A particle in a polyiamond of 16 triangles

·· ·· ·· ·· ·· ▲A
▲B ▼C ▲D ▼E ▲F ▼G
▼H ▲I ▼J ▲K ▼L ▲M
·· ▼N ·· ·· ▲O ▼P

These equilateral triangles of side 1 are joined along their common edges. Bound the lowest eigenvalue λ₁ of the continuum −∇² with hard walls. Where is the particle?

Bounds are rounded outwards (lower ones down, upper ones up), and the tabulated levels μ are rounded down. Gaps come from the printed bounds.

The area is 4√3, so Faber–Krahn gives λ₁ ≥ 2.622. Along the three lattice directions, chord lengths ℓ are at most (3, 3, 3) in E, F and L; (3, 3, 2) in D, I, J, K and M; (3, 2, 2) in B, C and H. Each chord costs at least π²/ℓ², |∇ψ|² is 2/3 of the three squared derivatives' sum, and no triangle, listed or not, has a smaller Σ1/ℓ² than the first, so λ₁ ≥ (2π²/3)(1/9 + 1/9 + 1/9) ≥ 2.193.

Crouzeix–Raviart functions are linear on each triangle and match only at edge midpoints. Their lowest level μ obeys μu = 16u − 4s, where s sums u over the other edges of an edge's two triangles. By Collatz–Wielandt, the largest s/u for any positive u on the 17 inner edges bounds μ from below:

edge | u | s | s/u ≤
AG | 15 | 46 | 3.067
BC | 28 | 25 + 60 = 85 | 3.036
BH | 25 | 28 + 48 = 76 | 3.040
CD | 60 | 28 + 67 + 91 = 186 | 3.100
DE | 67 | 60 + 91 + 58 = 209 | 3.120
DJ | 91 | 60 + 67 + 82 + 75 = 284 | 3.121
EF | 58 | 67 + 46 + 68 = 181 | 3.121
FG | 46 | 15 + 58 + 68 = 141 | 3.066
FL | 68 | 58 + 46 + 61 + 47 = 212 | 3.118
HI | 48 | 25 + 82 + 42 = 149 | 3.105
IJ | 82 | 91 + 48 + 42 + 75 = 256 | 3.122
IN | 42 | 48 + 82 = 130 | 3.096
JK | 75 | 91 + 82 + 61 = 234 | 3.120
KL | 61 | 68 + 75 + 47 = 190 | 3.115
LM | 47 | 68 + 61 + 17 = 146 | 3.107
MP | 17 | 47 + 6 = 53 | 3.118
OP | 6 | 17 | 2.834

So μ ≥ 16 − 4×128/41 = 144/41, from IJ. Liu's bound 1/λ₁ ≤ 1/μ + (0.1893h)² allows for what such functions miss on triangles of side h. With h = 1 it gives λ₁ ≥ 3.119. From above, take a continuous piecewise linear ψ with these values on the lattice with h = 1/2, where dots lie on the wall:

                         ·
                       ·   ·
     ·   ·   ·   ·   ·   1   ·
   ·   8  13  14  11   5   ·
 ·   8  16  20  18  11   ·
   ·  10  15  14  11   5   ·
     ·   5   ·   ·   ·   1   ·
       ·   ·       ·   0   ·
         ·       ·   ·   ·

With Σψ² = 2434 and Σψψ′ = 5457 over neighbouring pairs, λ₁ ≤ 32(7302 − 5457)/(7302 + 5457) ≤ 4.628. On finer meshes, the same two methods give:

h | edges | μ | lower | upper | gap/upper | time
1/2 | 82 | 3.979 | 3.842 | 4.620 | 17% | 20 ms
1/4 | 356 | 4.1259 | 4.088 | 4.319 | 5.3% | 20 ms
1/8 | 1480 | 4.174 | 4.164 | 4.236 | 1.7% | 50 ms
1/16 | 6032 | 4.190 | 4.187 | 4.211 | 0.57% | 0.4 s (also bounding λ₂ to λ₅)

Given λ₂ ≥ 7.38 from the last mesh, Lehmann–Goerisch with 1761 quartic functions narrows this to 4.198954 ≤ λ₁ ≤ 4.199030.

From the largest down, the probabilities in the best trial state, and in brackets those of the Crouzeix–Raviart eigenvector at h = 1 (both uncertified), are J 22.7% (20.6%), D 20.4% (16.2%), I 9.0% (10.7%), L 8.6% (10.4%), F 8.4% (9.8%), K 8.2% (9.3%), E 7.7% (7.8%), C 5.6% (4.2%), H 4.2% (2.8%), B 3.6% (1.3%), M 0.6% (2.4%), G 0.5% (2.2%) and the other four together 0.5% (2.3%).